Bounds along a uniform stretch of OH⁷⁺

Two electrons move in the continuum around fixed nuclei: O and H are a distance R apart. In atomic units Ĥ = h₁ + h₂ + 1/r₁₂ + 8/R, with h = −∇²/2 − 8/r_O − 1/r_H, and the last term of Ĥ is the Coulomb energy among the centres. The point group is C∞v, of whose rotations about the z axis only multiples of 45° are used to sort the states. Enclose the lowest singlet and triplet at R = 0.4, 0.6 and 1.5, and the two-electron levels between those sizes.

Bounds are rounded outwards (lower ones down, upper ones up), with a²L rounded down and the tangents' coefficients up. Gaps come from the printed numbers.

Certified lower bounds on the lowest few levels of h are:

R | 1σ | 2σ | 1π | 3σ
0.4 | −34.509 | −10.664 | −9.627 | −9.217
0.6 | −33.672 | −10.353 | −9.329 | −8.985
1.5 | −32.668 | −8.879 | −8.642 | −8.527

The electrons' repulsion is positive, so filling those levels gives a lower bound, called bare. Bazley's bound restores part of the repulsion, by the Cauchy–Schwarz inequality 1/r₁₂ ≥ (Q r₁₂ Q)⁻¹ on a set Q of orbital pairs. Correlated Gaussians give the upper bound. If that lies below Bazley's bound ρ on the next level of the same symmetry (or a later one, if several are treated together), their residual, weighted by the inverse kinetic energy, gives a third lower bound (Temple and Lehmann). The lowest singlet has no node and so is totally symmetric, while for other spins the lower bounds are taken over every symmetry and Gaussians are tried in the likeliest. The leading configurations' weights are uncertified. These first tables omit the Coulomb energy among the centres, and give in brackets the gap to the upper bound as a share of the trial function's mean electron repulsion W.

R | lowest singlet found | W | bare | Bazley | ρ | best enclosure
0.4 | ¹Σ⁺ (1σ)² over 99% | 4.696 | −69.018 | −64.486 (6.9%) | −43.08 | [−64.1598266, −64.1598007] (0.00055%)
0.6 | ¹Σ⁺ (1σ)² over 99% | 4.687 | −67.344 | −62.839 (7.2%) | −42.1 | [−62.4999415, −62.4999201] (0.00046%)
1.5 | ¹Σ⁺ (1σ)² over 99% | 4.688 | −65.336 | −60.816 (6.9%) | −39.81 | [−60.4902335, −60.4901965] (0.00079%)

R | lowest triplet found | W | bare | Bazley | ρ | best enclosure
0.4 | ³Σ⁺ 1σ 2σ 98% | 1.768 | −45.173 | −43.352 (1.2%) | −42.15 | [−43.33321, −43.33134] (0.11%)
0.6 | ³Σ⁺ 1σ 2σ 98% | 1.647 | −44.025 | −42.329 (1.1%) | −41.08 | [−42.31271, −42.31116] (0.094%)
1.5 | ³Σ⁺ 1σ 2σ 88%, 1σ 3σ 10% | 1.446 | −41.547 | −40.015 (0.80%) | −39.59 | [−40.015, −40.0035] (0.80%)

R | triplet − singlet with Bazley's bounds | with the best
0.4 | [20.8078007, 21.15466] | [20.8265907, 20.8284866]
0.6 | [20.1709201, 20.52784] | [20.1872101, 20.1887815]
1.5 | [20.4751965, 20.8125] | [20.4751965, 20.4867335]

Scaling lengths by R turns R²Ĥ into a kinetic energy plus R times a fixed potential, so for the total energy R²E is concave. At each size a, adding the centres' unrounded energy gives totals L ≤ E ≤ U. Chords of a²L bound R²E from below, and the trial function, of kinetic energy T, gives the tangent a²T + a(U − T)R from above. U is raised by 0.0001, which covers the rounding of T for R ≥ a/2.

a | singlet [L, U] | T | a²L | tangent | halfway to the next size
0.4 | [−44.1599, −44.1597] | 59.3053 | −7.0656 | 9.4889 − 41.3860R | E(0.5) ∈ [−49.6, −44.8]
0.6 | [−49.1667, −49.1664] | 59.1381 | −17.7001 | 21.2898 − 64.9827R | E(1.05) ∈ [−65, −42]
1.5 | [−55.1570, −55.1567] | 59.1558 | −124.1033 | 133.1006 − 171.4687R | —

a | triplet [L, U] | T | a²L | tangent | halfway to the next size
0.4 | [−23.3333, −23.3312] | 40.9158 | −3.7334 | 6.5466 − 25.6988R | E(0.5) ∈ [−28.4, −25.2]
0.6 | [−28.9794, −28.9777] | 39.6461 | −10.4326 | 14.2726 − 41.1742R | E(1.05) ∈ [−41, −26]
1.5 | [−34.6817, −34.6700] | 38.2350 | −78.0339 | 86.0288 − 109.3575R | —